A lower bound from overlapping impurity models for a 12-site piece of the triangular lattice in the Hubbard model

The sites, with one orbital each, lie on a triangular grid:

   1
 2   3   4   5   6
       7   8   9
    10  11
      12

The 20 nearest-neighbour bonds are 1–2–3–4–5–6, 7–8–9, 10–11–12, 1–3, 3–7, 4–7, 4–8, 5–8, 5–9, 6–9, 7–10, 7–11, 8–11 and 10–12. The Hamiltonian is H = −t Σ hᵢⱼ + U Σ nᵢ↑nᵢ↓, where hᵢⱼ = Σσ (c†ᵢσ cⱼσ + h.c.) hops along a bond. Here t = 1 and U = 6, so energies are in units of t.

We bound E₀, the lowest energy of this finite lattice model with 13 electrons, by writing H as small impurity models plus free electrons.

Bounds are rounded outwards (lower ones down, upper ones up). Gaps and their percentages come from the printed numbers.

The one-electron levels are −3.822, −2.346, −2.127, −0.963, 0.109, 0.351, 1 (three times), 1.718, 1.928 and 2.153, so 13 free electrons leave an open shell, with one in the three orbitals at 1. The best determinant found gives −0.479 and a Lanczos vector of spin 1/2 over 731,808 determinants gives E₀ ≤ −1.921. The difference, 1.442, serves as the correlation energy.

Let P be the spin-summed density matrix of free electrons at a temperature τ. For τ = 2, the best of seven tried for single sites, the chemical potential is 0.47 and the occupations, each rounded from its full value, are 1.79, 1.61, 1.57, 1.34, 1.09, 1.03, 0.87 (×3), 0.70, 0.65 and 0.60. In P, site i is tied to just one other orbital, its bath fᵢ ∝ Σ Pᵢⱼcⱼ over j ≠ i. Since 6n↑n↓ = 3(n − 1)² + 3(n − 1), we take from H, for each site, the two-orbital piece 3(nᵢ − 1)² − vΣσ(c†ᵢσfᵢσ + h.c.) + a(nᵢ − 1) + b(Σσ f†ᵢσfᵢσ − 1), with fᵢ normalized. What remains has no interaction, and the lowest energies of all the parts add up to a lower bound, although the fᵢ overlap. A piece's lowest energy is taken over all electron numbers. Below, fᵢ is row i of 100P, rounded and without its smallest entries, for the first of the equivalent sites; v, a and b are tuned; and the slack is the piece's mean in the symmetry-averaged trial state less its bound.

sites | fᵢ ∝ | v | a | b | energy ≥ | slack
1, 2 | 23c₂ + 22c₃ | 0.6 | −1.44 | −0.29 | −0.4676 | 0.154
3 | 22c₁ + 22c₂ + 21c₄ + 21c₇ − 2c₈ − 2c₁₁ | 0.73 | −1.3 | −0.33 | −0.6320 | 0.231
4 | 21c₃ + 21c₅ + 20c₇ + 20c₈ − 3c₁₁ − 2c₆ − 2c₉ − 2c₁₀ | 0.77 | −1.38 | −0.44 | −0.6961 | 0.188
5 | 22c₆ + 21c₄ + 21c₉ + 20c₈ − 3c₇ − 2c₁₁ | 0.82 | −1.34 | −0.48 | −0.7581 | 0.162
6 | 22c₅ + 22c₉ − 2c₄ − 2c₈ | 0.63 | −1.48 | −0.31 | −0.5091 | 0.185
7 | 21c₃ + 21c₁₀ + 20c₄ + 20c₁₁ + 19c₈ − 3c₅ − 2c₉ − 2c₁₂ | 0.89 | −1.34 | −0.55 | −0.8639 | 0.208
8 | 21c₉ + 21c₁₁ + 20c₄ + 20c₅ + 19c₇ − 2c₃ − 2c₆ − 2c₁₀ | 0.86 | −1.3 | −0.52 | −0.8142 | 0.217
9 | 22c₆ + 21c₅ + 21c₈ − 2c₄ − 2c₇ | 0.64 | −1.36 | −0.32 | −0.5115 | 0.149
10 | 22c₁₂ + 21c₇ + 21c₁₁ − 2c₄ − 2c₈ | 0.69 | −1.38 | −0.36 | −0.5792 | 0.159
11 | 22c₁₂ + 21c₈ + 21c₁₀ + 20c₇ − 3c₄ − 2c₃ − 2c₅ | 0.81 | −1.35 | −0.47 | −0.7441 | 0.162
12 | 22c₁₀ + 22c₁₁ − 2c₇ | 0.55 | −1.45 | −0.25 | −0.4057 | 0.156

The 12 pieces add up to at least −7.4491. H's one-body matrix less theirs has eigenvalues e = 1.4471, 1.4851, 1.5601, 1.5961, 1.7107, 1.7177, 1.7206, 1.7243, 1.7254, 2.0393, 2.1553 and 2.2882, and the remainder is Σ e(n − 1) over those orbitals, plus (U/2)(13 − 12) = 3. With 13 electrons Σ e(n − 1) is at least −0.416, so E₀ ≥ 3 − 0.416 − 7.4491 = −4.8651. The 12 pieces' slacks add up to 2.125, which is 72% of the 2.9441 between this and the upper bound.

With P unrounded, τ sets how far the baths reach. A piece can also be a bond with its baths (orthogonalized to it and each other), any one-body terms and tuned shares of U. Each bound is found and verified in about 0.2 s for sites and 2.2 s for bonds, and gaps are shares of the correlation energy.

τ | neighbours' share of Σ Pᵢⱼ², i ≠ j | E₀ ≥ from 12 sites | gap | E₀ ≥ from 20 bonds | gap
0.1 | 74% | −6.874 | 343% | −4.281 | 164%
0.2 | 78% | −6.660 | 329% | −4.223 | 160%
0.3 | 82% | −6.268 | 301% | −4.136 | 154%
0.5 | 88% | −5.494 | 248% | −3.975 | 142%
0.7 | 92% | −5.097 | 220% | −3.837 | 133%
1 | 96% | −4.791 | 199% | −3.687 | 122%
2 | 99% | −4.671 | 191% | −3.591 | 116%

Without baths, the bounds and gaps are −10.582 (601%) for sites, −8.860 (481%) for bonds and −5.136 (223%) for triples. At best, −3.591 ≤ E₀ ≤ −1.921. At other U, the best of those temperatures give:

U | best determinant | E₀ ≤ | τ | E₀ ≥ from sites | gap | τ | E₀ ≥ from bonds | gap
0.5 | −14.8523 | −14.8917 | 0.1 | −15.0741 | 463% | 0.1 | −14.9899 | 249%
1 | −13.123 | −13.283 | 0.1 | −13.747 | 290% | 0.1 | −13.525 | 151%
2 | −9.723 | −10.348 | 1 | −11.527 | 189% | 0.1 | −11.010 | 106%
4 | −4.265 | −5.557 | 2 | −7.712 | 167% | 1 | −6.892 | 103%
8 | 2.465 | 1.065 | 2 | −2.039 | 222% | 2 | −0.784 | 132%